Proving the ground-state spin of a linear bridge between two t₂g² ions as the hopping varies

The cluster has eight orbitals and eight electrons, with model parameters in eV:
- ions A and B: orbitals xz, yz and xy at ε = −1.4, with yz raised by 0.5; U = 4, J = 0.6
- ligand L: orbitals x and y at ε = −6; U = 4, J = 1.2
Each atom has Σ εᵢnᵢ + U Σ nᵢ↑nᵢ↓, plus Kanamori's (U − 5J/2)nᵢnⱼ − 2J Sᵢ·Sⱼ + J(c†ᵢ↑c†ᵢ↓cⱼ↓cⱼ↑ + h.c.) for each pair of its orbitals. The hopping −t Σσ (c†ᵢσ cⱼσ + h.c.) has t = 0.7 for A(xz)–L(x), A(yz)–L(y), B(xz)–L(x) and B(yz)–L(y).

Let H(λ) be this Hamiltonian with every hopping multiplied by λ. E(S) is the finite model's lowest energy with eight electrons and total spin S. Which spin is lowest at each point of 1.6 ≤ λ ≤ 2.4?

Lower bounds are rounded down, intervals where the spin is proved are rounded inwards, and those that contain a crossing outwards. Percentages come from the printed intervals.

Values on a grid prove nothing in between, but each E is a minimum of functions linear in λ, and so is concave. It therefore lies above the chord through any two lower bounds, between their points, and below the straight line ⟨H(λ)⟩ of any one trial state, whose slope is that state's hopping energy per unit λ. The lower bounds below come from verified Cholesky factorizations (the numbers of multiplets are 1764 for S = 0 and 720 for S = 2; 19 s in all), and the lines from the lowest state at each point, rounded upwards.

λ | E(0) ≥ | line above E(0) | E(2) ≥ | line above E(2) | other spins ≥
1.6 | −14.7258 | −11.9661 − 1.7247λ | −14.6764 | −12.0904 − 1.6161λ | −14.7101
1.8 | −15.0855 | −11.7186 − 1.8704λ | −15.0110 | −11.901 − 1.7277λ | −15.0625
2 | −15.4733 | −11.4606 − 2.0063λ | −15.3684 | −10.533 − 2.4176λ | −15.4416
2.25 | −15.9949 | −11.125 − 2.1643λ | −15.9931 | −10.1997 − 2.5747λ | −15.9506
2.4 | −16.3263 | −10.9179 − 2.2534λ | −16.3854 | −10.0126 − 2.6552λ | −16.2740

The lines above E(0) from λ = 2 and 2.25 meet at λ ≈ 2.12405, at a height of −15.7221. The nearest rival chord, under the other spins, is at −15.6942 there and clears both ends too, so S = 0 on that whole interval. Between λ = 2.25 and 2.4, the chord under E(2) minus the line −11.125 − 2.1643λ above E(0) goes from 0.001575 to −0.06608, which gives S = 0 from 2.25 up to 2.2534. Between λ = 2.4 and 2.25, the chord under E(0) minus the line −10.0126 − 2.6552λ above E(2) goes from 0.05878 to −0.0081, which gives S = 2 from 2.4 down to 2.269. The points were chosen one at a time, each near the middle of a long stretch that was still open. Using every interval's chords and the lines from its two ends, they decide this much:

point added | proved | share of the range left open
1.6 and 2.4 | S = 0 on (1.6, 1.667); S = 2 on (2.311, 2.4) | 81%
2 | S = 0 on (1.6, 1.749) and (1.823, 2.195); S = 2 on (2.288, 2.4) | 21%
2.25 | S = 0 on (1.6, 1.749) and (1.823, 2.253); S = 2 on (2.256, 2.4) | 9.6%
1.8 | S = 0 on (1.6, 2.2534); S = 2 on (2.2559, 2.4) | 0.31%

The singlet and the quintet cross somewhere in 2.2534 ≤ λ ≤ 2.2559. At λ = 2.25 their lines' slopes are −2.1643 and −2.5747, so raising λ favours the quintet.